The best order of 6 unequal ions in a linear harmonic trap

6 classical particles move on the x axis: 1 of kind A (charge q = 2, trap energy 0.5x²), 1 of kind B (charge q = 2, trap energy 2x²), 2 of kind C (charge q = 3, trap energy 0.5x²) and 2 of kind D (charge q = 4, trap energy 0.5x²). A pair at distance r adds qq′/r. Find the order in the ground state, and enclose its energy E₀.

Bounds, including the cost of other orders, are rounded outwards (lower ones down, upper ones up), and the closest rival's energy down and its slack up. Percentages come from the printed bounds.

Clusters first. Write each trap energy as kx²/2. The k total 9, so Lagrange's identity bounds the trap energy below by Σ_pairs kk′r²/18, and each pair can be minimized alone.
pair | number | energy | best r | minimum
AB | 1 | (2/9)r² + 4/r | 2.08 | 2.8845
AC | 2 | (1/18)r² + 6/r | 3.78 | 2.3811
AD | 2 | (1/18)r² + 8/r | 4.16 | 2.8845
BC | 2 | (2/9)r² + 6/r | 2.381 | 3.7798
BD | 2 | (2/9)r² + 8/r | 2.621 | 4.5789
CC | 1 | (1/18)r² + 9/r | 4.327 | 3.1201
CD | 4 | (1/18)r² + 12/r | 4.762 | 3.7798
DD | 1 | (1/18)r² + 16/r | 5.241 | 4.5789
So E₀ ≥ 52.95. The sum of a triple's three such pair energies has the minimum (certified as below) ABC 9.095 (×2), ABD 10.379 (×2), CAC 8.493 (×1), CAD 9.636 (×4), DAD 10.903 (×1), CBC 10.700 (×1), CBD 12.145 (×4), DBD 13.737 (×1), CCD 11.768 (×2), DCD 13.208 (×2). Each pair lies in 4 triples, and dividing the total by 4 gives E₀ ≥ 54.96. The 15 clusters of 4, divided by 6, give 59.71. The 6 clusters of 5, divided by 4, give 62.57.

In a fixed order each pair energy is convex in x′ − x, so it lies above its tangent at trial positions, a constant force qq′/r². The particles then decouple. With G the net force on one from the others, minimizing kx²/2 − Gx gives E ≥ E_trial − Σ (kx − G)²/(2k) for that whole order. Take DCABCD at −4.3, −2.2, −0.8, 0.3, 1.8, 4. For each later particle, a row gives the distance, the pair energy and the force on that particle.
D₁ | 2.1, 5.714, 2.721 | 3.5, 2.286, 0.653 | 4.6, 1.739, 0.378 | 6.1, 1.967, 0.322 | 8.3, 1.928, 0.232
C₂ | 1.4, 4.286, 3.061 | 2.5, 2.4, 0.96 | 4, 2.25, 0.563 | 6.2, 1.935, 0.312
A₃ | 1.1, 3.636, 3.306 | 2.6, 2.308, 0.888 | 4.8, 1.667, 0.347
B₄ | 1.5, 4, 2.667 | 3.7, 2.162, 0.584
C₅ | 2.2, 5.455, 2.479
particle | G | kx | slack
D₁ | −4.306 | −4.3 | 1.8×10⁻⁵
C₂ | −2.175 | −2.2 | 0.00031
A₃ | −0.827 | −0.8 | 0.00036
B₄ | 1.393 | 1.2 | 0.0047
C₅ | 1.961 | 1.8 | 0.013
D₆ | 3.954 | 4 | 0.0011
The rows' pair energies sum to 13.634 + 10.871 + 7.611 + 6.162 + 5.455, and the trap adds 21.785. The minimum for DCABCD is therefore in [65.498, 65.518].

trial for DCABCD | lower | upper | gap/E₀
equal spacing 1.7 from −4.45, matched to the equilibrium | 51 | 69 | 27%
equilibrium rounded to 0.1 | 65.498 | 65.518 | 0.031%
equilibrium rounded to 0.01 | 65.51032 | 65.51083 | 0.00078%
equilibrium rounded to 0.001 | 65.510729 | 65.510774 | 6.9×10⁻⁵%
Measured from the final upper bound, the cluster bounds leave 19%, 16%, 8.9% and 4.5%.

The closest rival, DACBCD, taken at −4.2, −2.3, −0.9, 0.4, 1.9, 4.1, has the unbalanced forces −0.051, 0.371, −0.115, −0.374, 0.098, −0.129, so it can't go below its energy less its slack, 66.173 − 0.108 = 66.065. Certifying all 90 orders (up to reflection) at their equilibria, in interval arithmetic, took 0.1 s. The table has the lowest 14 and the highest two.
rank | order | spacings | E, at least
1 | DCABCD | 2.11, 1.40, 1.11, 1.51, 2.17 | 65.510768
2 | DACBCD | 1.93, 1.35, 1.28, 1.52, 2.17 | 66.156
3 | DABCCD | 2.02, 1.32, 1.25, 1.57, 2.09 | 66.489
4 | CDBACD | 2.02, 1.68, 1.12, 1.40, 2.11 | 66.95
5 | CCABDD | 1.83, 1.40, 1.12, 1.67, 2.32 | 66.97
6 | CDABCD | 1.96, 1.57, 1.11, 1.51, 2.17 | 67.02
7 | CCBADD | 1.89, 1.52, 1.10, 1.57, 2.25 | 67.24
8 | CDBCAD | 2.02, 1.69, 1.29, 1.35, 1.93 | 67.61
9 | CACBDD | 1.66, 1.34, 1.30, 1.68, 2.31 | 67.69
10 | CDCBAD | 1.94, 1.74, 1.24, 1.32, 2.02 | 68.07
11 | CADBCD | 1.65, 1.47, 1.42, 1.53, 2.17 | 68.35
12 | CCBDAD | 1.89, 1.54, 1.40, 1.48, 1.93 | 68.45
13 | CABCDD | 1.74, 1.32, 1.23, 1.74, 2.23 | 68.46
14 | CDABDC | 1.96, 1.57, 1.12, 1.69, 2.02 | 68.47
89 | ACCDDB | 1.37, 1.44, 1.50, 1.58, 1.05 | 87.69
90 | ACDDCB | 1.37, 1.58, 1.66, 1.41, 0.95 | 87.74
The first equilibrium's energy is at most 65.510769. So 65.510768 ≤ E₀ ≤ 65.510769, and the ground state is DCABCD. Any inequivalent order costs at least 0.64 more, about 0.98% of E₀.